A spin-1 Coulomb problem with Rashba coupling, in a Zeeman field

In effective atomic units, H = ½p² + (S_xp_y − S_yp_x) − 0.2S_z − 1/r, with spin-1 matrices S. Enclose E, the second level with J_z = L_z + S_z = 1 and even parity in z, in the 3D continuum.

Bounds, including intermediate ones, are rounded outwards (lower ones down, upper ones up). Gaps and percentages come from the printed numbers.

Without the attraction, H₀ has the lowest band ½p² − √(p_y² + p_x² + 0.2²). At its minimum the spin makes an angle with the field whose cosine is 0.2, and the energy is E₀ = −1²/2 − 0.2²/2 = −0.52.

Giving 0.165p² to the attraction puts its second level in this sector, n = 2, at −0.125/0.33. Then the band of H₀ − 0.165p² starts at −1²/1.34 − 0.67·0.2²/2 ≥ −0.7597. Together, E ≥ −1.1385.

To prove E ≥ ε, show that H − ε has at most one negative eigenvalue. For a share t of the kinetic energy, write H − ε = [t(p² + λ²)/2 − 1/r] + W. The bracket is diagonal in the Sturmians, which are Coulomb functions with the common exponent λ and ⟨1/r⟩ = 1. Its entries are tλn − 1, with n = radial nodes + ℓ + 1, so only the first few are negative. If W ≥ 0, then W ≥ WP(PWP)⁻¹PW for any projector P (Aronszajn), and with P on a few Sturmians that leaves a finite matrix.

Now P takes all Sturmians with n ≤ N. The upper bound is Rayleigh–Ritz's in the same shells, with its own λ, and both are checked in interval arithmetic.
N | functions | λ | t | lower | upper | gap/binding | seconds, given λ
2 | 3 | 1.3 | 0.29 | −0.97 | −0.32 | 3.5 | 0.009
3 | 7 | 1.3 | 0.24 | −0.88 | −0.49 | 2.1 | 0.01
5 | 19 | 1.3 | 0.17 | −0.765 | −0.660 | 0.56 | 0.01
7 | 37 | 1.3 | 0.143 | −0.724 | −0.696 | 0.15 | 0.01
10 | 75 | 1.3 | 0.134 | −0.7080 | −0.70582 | 0.012 | 0.02
14 | 147 | 1.3 | 0.13 | −0.706772 | −0.706714 | 3.1e-4 | 0.03
20 | 300 | 1.3 | 0.13 | −0.70674062 | −0.70674046 | 8.6e-7 | 0.09
The binding energy obeys 0.18674046 ≤ E₀ − E ≤ 0.18674062, and relative gaps use its lower end. The earlier lower bound falls short of the best upper one by 231% (shared kinetic energy).

Keeping only the lowest angular momenta, at N = 14 and the same λ, with t searched afresh:
max ℓ | its weight in ψ at N = 20 (uncertified) | lower | upper
0 | 0.3129 | −0.96 | −0.32
1 | 0.3522 | −0.92 | −0.51
2 | 0.2068 | −0.795 | −0.661
3 | 0.0710 | −0.756 | −0.686
4 | 0.0349 | −0.730 | −0.6994

The best Ritz function's moments (uncertified) are ⟨1/r⟩ ≈ 0.334, ⟨r⟩ ≈ 3.78, ⟨S_xp_y − S_yp_x⟩ ≈ −0.958 and ⟨S_z⟩ ≈ 0.303.

Other levels, bounded the same way:
sector | level | lower | upper | level − E ≥ | ≤
J_z = 0, even in z | 1 | −1.23310 | −1.23305 | −0.52636 | −0.52630
J_z = 2, even in z | 1 | −0.83710 | −0.83709 | −0.13036 | −0.13034
J_z = −1, even in z | 1 | −1.02171 | −1.02170 | −0.31497 | −0.31495
J_z = 1, even in z | 1 | −1.16142 | −1.16136 | −0.45468 | −0.45461

Varying the Zeeman field:
Zeeman field | E₀ | binding at least | at most
0 | −0.5 | 0.17180 | 0.17181
0.1 | −0.505 | 0.17786 | 0.17787
0.2 | −0.52 | 0.18674 | 0.18675
0.4 | −0.58 | 0.21135 | 0.21136
0.8 | −0.82 | 0.24710 | 0.24711